An organic radical with 13 nuclei, in a field

An electron spin 1/2 has H = 100 Sᶻ + Σ A S·I (model values, MHz) with 2 × ²H (I = 1, A = 30), 4 × ¹⁴N (I = 1, A = 10), 4 × ¹H (I = 1/2, A = 3) and 3 × ¹H (I = 1/2, A = −4). Bound the lowest energy E at M = Sᶻ + Σ Iᶻ = −7, 0 and 7.

Bounds are rounded outwards (lower ones down, upper ones up), and the pieces' minima and the coefficients in Hψ/ψ are rounded down. Gains and percentages come from the printed bounds.

A star of bonds has no sign problem, so by Perron–Frobenius each group's total spin K is maximal in the lowest state, K = (2, 4, 2, 3/2). Give each a piece A S·K + βSᶻ − μm, with m = Sᶻ + Kᶻ. These sum to H − μM if Σβ = 100 + 3μ, and then E ≥ μM + the sum of their minima. Their lower Breit–Rabi levels are −A/4 − μm − ½√(A²(K+½)² + 2Aβm + β²), or AK/2 ± β/2 − μm in the stretched states m = ±(K+½). With μ = 0, β = (72, 21, 7, 0) gives E ≥ −73.244 − 33.869 − 7.236 − 3.000 = −117.349 at every M.

Barta's bound is E ≥ min Hψ/ψ for any ψ > 0, with the off-diagonal elements made negative. View a group as 2K qubits with n up, and take ψ = Π zⁿ. To the diagonal energy, flip-flops add −Σ|A|z(2K − n)/2 with the electron up, and −Σ|A|n/(2z) with it down.

M = −7. The basis state Sᶻ = −1/2, Kᶻ = (1, −4, −2, −3/2) gives E ≤ −(100 + 30×1 − 10×4 − 3×2 + 4×3/2)/2 = −45. With μ = −7.4 the minima are:
  A = 30, β = 42, at m = −1/2: −7.5 − 3.7 − ½√(75² − 1260 + 42²) ≥ −50.344
  A = 10, β = 47.8, at m = −7/2: −2.5 − 25.9 − ½√(45² − 3346 + 47.8²) ≥ −43.923
  A = 3, β = 0, at m = −3/2: −0.75 − 11.1 − ½√(7.5² + 0²) ≥ −15.600
  A = −4, β = −12, at m = −2 (stretched): −3 + 6 − 14.8 ≥ −11.800
So E ≥ −50.344 − 43.923 − 15.600 − 11.800 + 51.8 = −69.867. With z = (1.17, 0.219, 0.057, 0.0671), Hψ/ψ is at least:
  electron up, Σn = 2: −79.705 + 32.55n₁ + 6.095n₂ + 1.585n₃ − 1.866n₄, least at (0, 0, 0, 2): −83.437
  electron down, Σn = 3: 0 − 27.821n₁ − 27.832n₂ − 27.816n₃ − 27.807n₄, least at (0, 3, 0, 0): −83.496
So E ≥ −83.496 by Barta. Diagonalizing 30 states certifies [−64.0209, −64.0208], with ⟨Kᶻ⟩ ≈ (0.28, −3.53, −1.98, −1.48).

M = 0. The basis state Sᶻ = −1/2, Kᶻ = (2, 2, −2, −3/2) gives E ≤ −(100 + 30×2 + 10×2 − 3×2 + 4×3/2)/2 = −90. With μ = −3.3 the minima are:
  A = 30, β = 41.1, at m = 3/2: −7.5 + 4.95 − ½√(75² + 3699 + 41.1²) ≥ −55.022
  A = 10, β = 48, at m = 3/2: −2.5 + 4.95 − ½√(45² + 1440 + 48²) ≥ −35.527
  A = 3, β = 8, at m = −5/2 (stretched): 3 − 4 − 8.25 ≥ −9.250
  A = −4, β = −7, at m = −2 (stretched): −3 + 3.5 − 6.6 ≥ −6.100
So E ≥ −55.022 − 35.527 − 9.250 − 6.100 = −105.899. With z = (1.7, 1.7, 1, 1), Hψ/ψ is at least:
  electron up, Σn = 9: −182 + 40.5n₁ + 13.5n₂ + 3n₃, least at (0, 2, 4, 3): −143
  electron down, Σn = 10: 0 − 23.824n₁ − 7.942n₂ − 3n₃, least at (4, 6, 0, 0): −142.948
So E ≥ −143 by Barta. Diagonalizing 190 states certifies [−99.140, −99.139], with ⟨Kᶻ⟩ ≈ (1.79, 2.08, −1.94, −1.48).

M = 7. The basis state Sᶻ = −1/2, Kᶻ = (2, 4, 2, −1/2) gives E ≤ −(100 + 30×2 + 10×4 + 3×2 + 4×1/2)/2 = −104. With μ = 1.4 the minima are:
  A = 30, β = 69, at m = 3/2: −7.5 − 2.1 − ½√(75² + 6210 + 69²) ≥ −74.013
  A = 10, β = 18.2, at m = 7/2: −2.5 − 4.9 − ½√(45² + 1274 + 18.2²) ≥ −37.526
  A = 3, β = 7, at m = 3/2: −0.75 − 2.1 − ½√(7.5² + 63 + 7²) ≥ −9.336
  A = −4, β = 10, at m = −1: 1 + 1.4 − ½√(8² + 80 + 10²) ≥ −5.411
So E ≥ −74.013 − 37.526 − 9.336 − 5.411 + 9.8 = −116.486. With z = (3.94, 13.8, 48.4, 38), Hψ/ψ is at least:
  electron up, Σn = 16: −1306.8 + 74.1n₁ + 74n₂ + 74.1n₃ + 74n₄, least at (4, 8, 1, 3): −122.3
  electron down, Σn = 17: 0 − 18.808n₁ − 5.363n₂ − 1.531n₃ + 1.947n₄, least at (4, 8, 4, 1): −122.313
So E ≥ −122.313 by Barta. Diagonalizing 30 states certifies [−109.6399, −109.6398], with ⟨Kᶻ⟩ ≈ (1.97, 3.99, 2.00, −0.49).

Each bound's distance from the upper end of E's enclosure, relative to that end's gain below the basis state. The last two bounds optimize a log ψ that is quadratic in the n's:
M | gain | pieces | Barta | quadratic, lower | quadratic, upper
−7 | 19.0208 | 31% | 102% | −64.102 (0.43%) | −64.0180 (0.015%)
0 | 9.139 | 74% | 480% | −101.16 (22%) | −99.097 (0.46%)
7 | 5.6398 | 121% | 225% | −109.95 (5.5%) | −109.6395 (<0.01%)